Ground-state conditions on ⟨X⟩ for the transverse-field Ising ferromagnet on the stacked Lieb lattice, J = (−1, −1, −1), h = 6

Spins 1/2 with Pauli matrices X, Y, Z sit on the infinite stacked Lieb lattice (identical layers directly above each other). Its 3D cell has three sites (A, B1, B2), and B1(0,1,0) is B1 shifted by (0,1,0) cells. Each cell's seven bonds form three symmetry classes:
class 1, J₁ = −1: A–B1, A–B1(0,1,0), A–B2, A–B2(1,0,0) (in a layer, making sheets)
class 2, J₂ = −1: A–A(0,0,1) (between layers, making chains)
class 3, J₃ = −1: B1–B1(0,0,1), B2–B2(0,0,1) (between layers, making chains)
H = Σ J ZᵢZⱼ − h Σ Xᵢ counts each bond once, with h = 6. Bound x(B), the mean of ⟨X⟩ over the B sites, from both sides, for every periodic state that has the least energy per site, e.

Bounds and ranges are rounded outwards (lower ends down, upper ends up). Widths and percentages come from the printed numbers.

Let z₁, z₂, z₃ be the means of ⟨ZZ⟩ over each class and x(A), x(B) those of ⟨X⟩ over each letter's sites. Then e = −(4/3)z₁ − (1/3)z₂ − (2/3)z₃ − 2x(A) − 4x(B). A ground state is stationary, ⟨[H, O]⟩ = 0 for any local O. It is also stable, ⟨P†[H, P]⟩ ≥ 0, as no local operator P can lower its energy (Bratteli–Kishimoto–Robinson). Both conditions are linear in the state, so they survive averaging over symmetries.

Call B1 site 0 and its neighbours A, A(0,−1,0), B1(0,0,1), B1(0,0,−1) sites 1 to 4. Then
  [H, Z₀]/2i = 6Y₀
  [H, Y₀]/2i = −6Z₀ + X₀Z₁ + X₀Z₂ + X₀Z₃ + X₀Z₄
For P = aZ₀ + ibY₀, stability reads a²(6x(B)) + 2ab(6) + b²(6x(B) + 2z₁ + 2z₃) ≥ 0 for all real a and b. So x(B) > 0 and, since |⟨ZZ⟩| ≤ 1, the determinant gives 6x(B)² + 4x(B) ≥ 6. That alone proves x(B) ≥ 0.720.
Stationarity of Y₀Z₁, with equivalent strings merged, is
  x(B) + 6⟨Y₀Y₁⟩ − 6z₁ + ⟨X₀Z₁Z₂⟩ + 2⟨X₀Z₁Z₃⟩ = 0.

Any state bounds e from above. These repeat a unit along the given cell vectors, perhaps with commuting or disjoint gates on top, so that interval arithmetic can evaluate them on the infinite lattice.
optimized unit | repeated by | e ≤
three unentangled spins | (1,0,0) (0,1,0) (0,0,1) | −6 + 10⁻⁶
three spins with 7 commuting gates exp(−iθSᶻSᶻ), one a bond, in local axes | (1,0,0) (0,1,0) (0,0,1) | −6.0951
one 15-site cluster | (1,1,−2) (1,0,1) (0,1,2) | −6.0622
one 15-site cluster joined by three 4-site and one 3-site gate | (1,1,−2) (1,0,1) (0,1,2) | −6.0904

The matrix ⟨P†Q⟩ over any list of operators is positive semidefinite in every state. A ground state averaged over symmetries keeps its energy, so entries can be equated under translations and 16 point operations, and many vanish or coincide by spin symmetries and time reversal. Optimizing over the remaining entries, or moments, is a semidefinite program, whose dual certificate is verified in interval arithmetic. Lists are centred on A and B1, with 1 included, and reach is the sum of an operator's sites' distances from the centre, in bonds. This positivity uses X, Y, Z to reach 2 (63+51); H's own bond strings to reach 1 (6+4); other Pauli strings on bonds to reach 1 (48+32); products of spins two steps apart to reach 2 (261+162). Stability uses X, Y, Z to reach 1 (21+15); bond strings to reach 1 (54+36). The equations come from those short products O of two listed operators whose commutator needs no new moment. Each row minimizes and maximizes x(B), and also e where no trial energy is assumed.
row | constraints | moments | equations | x(B) | width, of the possible 2 | e | seconds for x(B)
1 | positivity, and e at most the unentangled state's | 1272 | 0 | 0.912 to 1.000 | 4.4% | ≥ −6.1029 | 7
2 | positivity, and e at most the best trial state's | 1272 | 0 | 0.970 to 0.993 | 1.2% | ≥ −6.1029 | 8
3 | positivity and stationarity, with no trial state | 1272 | 38 | −0.990 to 0.990 | 99% | −6.1029 to 6.1029 | 6
4 | row 3, and stability for P on one site | 1272 | 38 | 0.955 to 0.986 | 1.6% | −6.1029 to −6.0024 | 7
5 | row 3, and stability for sums of one-site operators | 1272 | 38 | 0.979 to 0.986 | 0.35% | −6.1029 to −6.0896 | 7
6 | row 5, with bond strings in those sums | 1272 | 38 | 0.983 to 0.986 | 0.15% | −6.1029 to −6.0988 | 10
7 | row 6 without stationarity | 1272 | 0 | 0.982 to 0.986 | 0.20% | −6.1029 to −6.0987 | 9
8 | row 6, and e at most the best trial state's | 1272 | 38 | 0.983 to 0.986 | 0.15% | ≥ −6.1029 | 8
9 | row 8 with longer lists | 3118 | 388 | 0.983 to 0.985 | 0.10% | ≥ −6.1012 | 54

Row 9 takes three-spin products to reach 2 (405+162) for positivity and X, Y, Z to reach 3 (153+123) for stability. The trial energy alone (row 2) leaves a window of 0.023, stability and stationarity alone (row 6) leave 0.003, and together (row 8) they leave 0.003. With no wavefunction at all, the conditions prove e ≤ −6.0988, which beats every trial state here.

The rows' certificates aren't printed. Row 9 gives the best lower bound on e, and row 6 the best upper one. So −6.1012 ≤ e ≤ −6.0988, which is 0.0988 to 0.1012 below the unentangled state's −6. Quantum Monte Carlo on 1080 sites at temperature 1/10 gives an uncertified −6.1009 ± 0.0020.
The result is 0.983 ≤ x(B) ≤ 0.985, from row 9. The unentangled state has 1.000, which is ruled out, and the best trial state has 0.987, which is ruled out. Row 8 also bounds other symmetry-averaged means:
mean | proved range
z₁ | 0.085 to 0.096
z₂ | 0.087 to 0.102
z₃ | 0.085 to 0.094
ZZ on A–B1(0,0,1) (2 steps apart) | 0.016 to 0.035
ZZ on A–A(1,0,0) (2 steps apart) | −0.002 to 0.036
ZZ on A–B1(1,0,0) (3 steps apart) | −0.032 to 0.039

At other fields, row 6 needs no trial state to give:
h | x(B) | e | width of e's range, relative to its lower end
2 | 0.494 to 0.895 | −2.7835 to −2.2380 | 20%
4 | 0.909 to 0.967 | −4.1815 to −4.1440 | 0.90%
8 | 0.991 to 0.992 | −8.0749 to −8.0737 | 0.015%
10 | 0.994 to 0.995 | −10.0593 to −10.0587 | 0.0060%
14 | 0.997 to 0.998 | −14.0420 to −14.0418 | 0.0014%